The magnetization curve of the spin-1 XX chain with single-ion anisotropy

Each site n ∈ ℤ has a spin Sₙ of length 1 (ħ = 1), and

H = H₀ − h Sᶻ_total, with H₀ = Σₙ [−(SˣₙSˣₙ₊₁ + SʸₙSʸₙ₊₁) + (Sᶻₙ)²].

Bound M, the ground state's Sᶻ per site, for h ≥ 0.

Bounds on energies, M and h are rounded outwards (lower ones down, upper ones up). Widths come from the printed bounds.

Let e(h) be the ground-state energy per site. At h = 1.75, the translates of

K = −0.16 (Sˣ₁Sˣ₂ + Sʸ₁Sʸ₂) − 0.34 (Sˣ₂Sˣ₃ + Sʸ₂Sʸ₃) − 0.34 (Sˣ₃Sˣ₄ + Sʸ₃Sʸ₄) − 0.16 (Sˣ₄Sˣ₅ + Sʸ₄Sʸ₅) + 0.05 (Sᶻ₁)² + 0.26 (Sᶻ₂)² + 0.38 (Sᶻ₃)² + 0.26 (Sᶻ₄)² + 0.05 (Sᶻ₅)² − 0.11 Sᶻ₁ − 0.45 Sᶻ₂ − 0.63 Sᶻ₃ − 0.45 Sᶻ₄ − 0.11 Sᶻ₅

add up to H. The lowest sectors of K begin at −1.080 for total Sᶻ = 1 (45 states), −1.1562 for 2 (30), −1.153 for 3 (15) and −1.051 for 4 (5). So e(1.75) ≥ −1.157.

Below, L ≤ e comes in the same way from clusters of up to seven spins, with optimized weights. These are separate certificates, which are not printed, and L(1.75) = −1.143 improves on the bound from K. A matrix-product state with ⟨H₀⟩ ≤ ε and magnetization m (both rounded safely) gives e ≤ U = ε − hm, rounded up. Reversing all spins shows that M ≥ 0 for h > 0. A ground state at h is a trial state at h′, so (h′ − h)M ≤ U(h) − L(h′), and the best h′ on each side gives the last column. A cluster certificate proves M = 1 for h > 3.001.

h | ε | m | U | L | proved M
0 | −0.6995 | 0 | −0.6995 | −0.72 | within ±0.11
0.25 | −0.6907 | 0.0645 | −0.7068 | −0.725 | 0 to 0.18
0.5 | −0.6638 | 0.1361 | −0.7318 | −0.753 | 0.02 to 0.25
0.75 | −0.6187 | 0.2082 | −0.7748 | −0.793 | 0.09 to 0.32
1 | −0.5555 | 0.2805 | −0.836 | −0.856 | 0.17 to 0.39
1.25 | −0.4741 | 0.3529 | −0.9152 | −0.932 | 0.24 to 0.46
1.5 | −0.3744 | 0.4254 | −1.0125 | −1.032 | 0.32 to 0.53
1.75 | −0.256 | 0.4982 | −1.1278 | −1.143 | 0.39 to 0.60
2 | −0.1178 | 0.5719 | −1.2616 | −1.279 | 0.47 to 0.67
2.25 | 0.0431 | 0.6476 | −1.414 | −1.427 | 0.54 to 0.75
2.5 | 0.2337 | 0.7278 | −1.5858 | −1.6 | 0.63 to 0.81
2.75 | 0.4751 | 0.8196 | −1.7788 | −1.7862 | 0.71 to 0.89
3 | 1.00001 | 1 | −1.99999 | −2.00001 | 0.85 to 1
3.25 | 1 | 1 | −2.25 | −2.25 | 1

The trial magnetization rises at every step of this grid until it saturates.

At h = 1.5, the rows 1.25 and 1.75 give (−0.932 + 1.0125)/0.25 ≤ M ≤ (−1.0125 + 1.143)/0.25. That interval depends on the cluster as follows. The row S₁…S₅ beats the −1.157 of K on the same cluster, because K has simple weights in place of the optimal ones.

cluster | L(1.25) | L(1.75) | M(1.5) | width, as a part of saturation | time
S₁S₂ | −1.12501 | −1.37501 | 0 to 1 | 100% | 0.03 s
S₁S₂S₃ | −1.027 | −1.197 | 0 to 0.74 | 74% | 0.05 s
S₁…S₄ | −0.963 | −1.185 | 0.19 to 0.69 | 50% | 0.06 s
S₁…S₅ | −0.95 | −1.155 | 0.25 to 0.57 | 32% | 0.2 s
S₁…S₆ | −0.942 | −1.153 | 0.28 to 0.57 | 29% | 0.8 s
up to 7 spins | −0.932 | −1.143 | 0.32 to 0.53 | 21% | 2 s

The rounded table can't prove an exactly flat plateau, but it limits how wide one can be. A state of magnetization M has ⟨H₀⟩ ≥ L + hM for every row of the first table. To be a ground state it must lie at or below every trial energy, which is possible only between the fields listed here for chosen values of M.

M | ⟨H₀⟩ ≥ | lowest h | highest h
0 | −0.72 | 0 | (−0.6638 + 0.72)/0.1361 ≤ 0.42
1/2 | −0.268 | (−0.268 + 0.3744)/(0.5 − 0.4254) ≥ 1.42 | (−0.1178 + 0.268)/(0.5719 − 0.5) ≤ 2.09